Three lower bounds compared for a quadratic-plus-sextic potential in four dimensions

(a) A particle in four dimensions has H = −∇² + V with V = r⁶ + 4r² (ħ²/2m = 1). E₀ is its lowest energy. Bound E₀ by a solvable potential, by a factorization and by Temple's inequality.
(b) E₀ is its lowest energy with angular momentum ℓ = 1. The rest is as in (a).

Bounds are rounded outwards (lower ones down, upper ones up), and energy variances are rounded up. Gaps, percentages and ratios of misses come from the rounded numbers as printed.

(a) The ground state has no node, so work among radial states. Here ∇²ψ = ψ″ + 3ψ′/r, with weight r³.

The harmonic potential V₀ = 25r²/4 has levels eₙ = (5/2)(4n + 4). Since
  V − V₀ + 4/3 = r⁶ − 9r²/4 + 4/3 = r²(r² − 1)² + 2(r² − 13/16)² + 5/384 ≥ 0
min–max gives E₀ ≥ 10 − 4/3 = 26/3.

For real W(r), integrating ‖ψ′ + Wψ‖² by parts gives H = A†A + U, with A = d/dr + W and U = V + div W − W², where div W = W′ + 3W/r (it is enough to treat ψ that vanish near r = 0). As A†A ≥ 0, E₀ ≥ inf U, and a number lies under U if the difference can be written with no negative term. With W = br³ + ar, U = (1 − b²)r⁶ − 2abr⁴ + (−a² + 6b + 4)r² + 4a, and inf U is largest near a = 2.32 and b = 0.397. For W = 7r³/16 + 37r/16,
  div W = 21r²/8 + 37/4 and W² = 49r⁶/256 + 259r⁴/128 + 1369r²/256
  U = 207r⁶/256 − 259r⁴/128 + 327r²/256 + 37/4
  U − 37/4 = 207r⁶/256 − 259r⁴/128 + 327r²/256 = (207/256)r²(r² − 259/207)² + 19r²/1656 ≥ 0
so E₀ ≥ 37/4 = 9.25.

Let E₁ be the next level in this sector. The harmonic potential V₀ = 9r² has levels eₙ = 3(4n + 4). Since
  V − V₀ + 22/5 = r⁶ − 5r² + 22/5 = r²(r² − 3/2)² + 3(r² − 29/24)² + 19/960 ≥ 0
min–max gives E₁ ≥ 24 − 22/5 = 98/5. If E₁ ≥ ρ, then (H − E₀)(H − ρ) ≥ 0, so a state of mean energy η < ρ and variance σ² gives Temple's bounds η − σ²/(ρ − η) ≤ E₀ ≤ η.

For ψ = (1 + r²)φ with φ = e^(−2r²), (H − 9)ψ = (r⁸ + r⁶ − 12r⁴ + 11r² − 1)φ. Averaging over the normalized φ², ⟨rⁿ⁺²⟩/⟨rⁿ⟩ = (n + 4)/8, so ⟨r²⟩ = 1/2, ⟨r⁴⟩ = 3/8, ⟨r⁶⟩ = 3/8, ⟨r⁸⟩ = 15/32, ⟨r¹⁰⟩ = 45/64, ⟨r¹²⟩ = 315/256, ⟨r¹⁴⟩ = 315/128 and ⟨r¹⁶⟩ = 2835/512. Then
  ‖ψ‖² = ⟨r⁴ + 2r² + 1⟩ = 3/8 + 1 + 1 = 19/8
  (ψ, (H − 9)ψ) = ⟨r¹⁰ + 2r⁸ − 11r⁶ − r⁴ + 10r² − 1⟩ = 45/64 + 15/16 − 33/8 − 3/8 + 5 − 1 = 73/64
  ‖(H − 9)ψ‖² = ⟨r¹⁶ + 2r¹⁴ − 23r¹² − 2r¹⁰ + 164r⁸ − 266r⁶ + 145r⁴ − 22r² + 1⟩ = 2835/512 + 315/64 − 7245/256 − 45/32 + 615/8 − 399/4 + 435/8 − 11 + 1 = 1153/512
so η = 9 + (73/64)/(19/8) = 1441/152 and σ² = (1153/512)/(19/8) − (73/152)² < 0.718. Thus E₀ ≥ 1441/152 − 0.718/(98/5 − 1441/152) > 9.409.

So 9.409 ≤ E₀ ≤ 9.481, a gap of 0.76% of the zero-point energy. Numerically (uncertified) E₀ ≈ 9.4555. On the same scale the lower bounds 8.666, 9.250 and 9.409 miss it by 8.3%, 2.2% and 0.49%, and the upper by 0.27%. Here Temple's inequality comes 0.2055/0.0465 ≈ 4.4 times closer than the factorization.

(b) Writing ψ = rYf(r), with Y a spherical harmonic, makes f a radial function in 6 dimensions, with ∇²f = f″ + 5f′/r and weight r⁵.

The harmonic potential V₀ = 64r²/9 has levels eₙ = (8/3)(4n + 6). Since
  V − V₀ + 17/8 = r⁶ − 28r²/9 + 17/8 = r²(r² − 1)² + 2(r² − 37/36)² + 1/81 ≥ 0
min–max gives E₀ ≥ 16 − 17/8 = 111/8.

For real W(r), integrating ‖f′ + Wf‖² by parts gives H = A†A + U, with A = d/dr + W and U = V + div W − W², where div W = W′ + 5W/r (it is enough to treat f that vanish near r = 0). With W = br² + a, U = r⁶ − b²r⁴ + (4 − 2ab)r² + 7br − a² + 5a/r, and inf U is largest near a = 0.981 and b = 1.94. For W = 23r²/12 + 1,
  div W = 161r/12 + 5/r and W² = 529r⁴/144 + 23r²/6 + 1
  U = r⁶ − 529r⁴/144 + r²/6 + 161r/12 − 1 + 5/r
  r(U − 89/6) = r⁷ − 529r⁵/144 + r³/6 + 161r²/12 − 95r/6 + 5 = (r − 3/4)²[r(r − 5/4)²(r² + 4r + 929/144) + (109/18)(r − 6/5)² + 29r/11520 + 38/225] + 11r²/4608 + 7r/2048 ≥ 0
so E₀ ≥ 89/6 > 14.833.

The harmonic potential V₀ = 9r² has levels eₙ = 3(4n + 6). Since
  V − V₀ + 22/5 = r⁶ − 5r² + 22/5 = r²(r² − 3/2)² + 3(r² − 29/24)² + 19/960 ≥ 0
min–max gives E₁ ≥ 30 − 22/5 = 128/5.

For f = (1 + 2r²/3)φ with φ = e^(−2r²), (H − 15)f = (2r⁸/3 + r⁶ − 8r⁴ + 14r²/3 + 1)φ. Averaging over the normalized φ², ⟨rⁿ⁺²⟩/⟨rⁿ⟩ = (n + 6)/8, so ⟨r²⟩ = 3/4, ⟨r⁴⟩ = 3/4, ⟨r⁶⟩ = 15/16, ⟨r⁸⟩ = 45/32, ⟨r¹⁰⟩ = 315/128, ⟨r¹²⟩ = 315/64, ⟨r¹⁴⟩ = 2835/256 and ⟨r¹⁶⟩ = 14175/512. Then
  ‖f‖² = ⟨4r⁴/9 + 4r²/3 + 1⟩ = 1/3 + 1 + 1 = 7/3
  (f, (H − 15)f) = ⟨4r¹⁰/9 + 4r⁸/3 − 13r⁶/3 − 44r⁴/9 + 16r²/3 + 1⟩ = 35/32 + 15/8 − 65/16 − 11/3 + 4 + 1 = 23/96
  ‖(H − 15)f‖² = ⟨4r¹⁶/9 + 4r¹⁴/3 − 29r¹²/3 − 88r¹⁰/9 + 224r⁸/3 − 218r⁶/3 + 52r⁴/9 + 28r²/3 + 1⟩ = 1575/128 + 945/64 − 3045/64 − 385/16 + 105 − 545/8 + 13/3 + 7 + 1 = 1781/384
so η = 15 + (23/96)/(7/3) = 3383/224 and σ² = (1781/384)/(7/3) − (23/224)² < 1.98. Thus E₀ ≥ 3383/224 − 1.98/(128/5 − 3383/224) > 14.914.

So 14.914 ≤ E₀ ≤ 15.103, a gap of 1.3% of the height above the bottom of the well. Numerically (uncertified) E₀ ≈ 15.0349. On the same scale the lower bounds 13.875, 14.833 and 14.914 miss it by 7.7%, 1.3% and 0.80%, and the upper by 0.45%. Here Temple's inequality comes 0.2019/0.1209 ≈ 1.7 times closer than the factorization.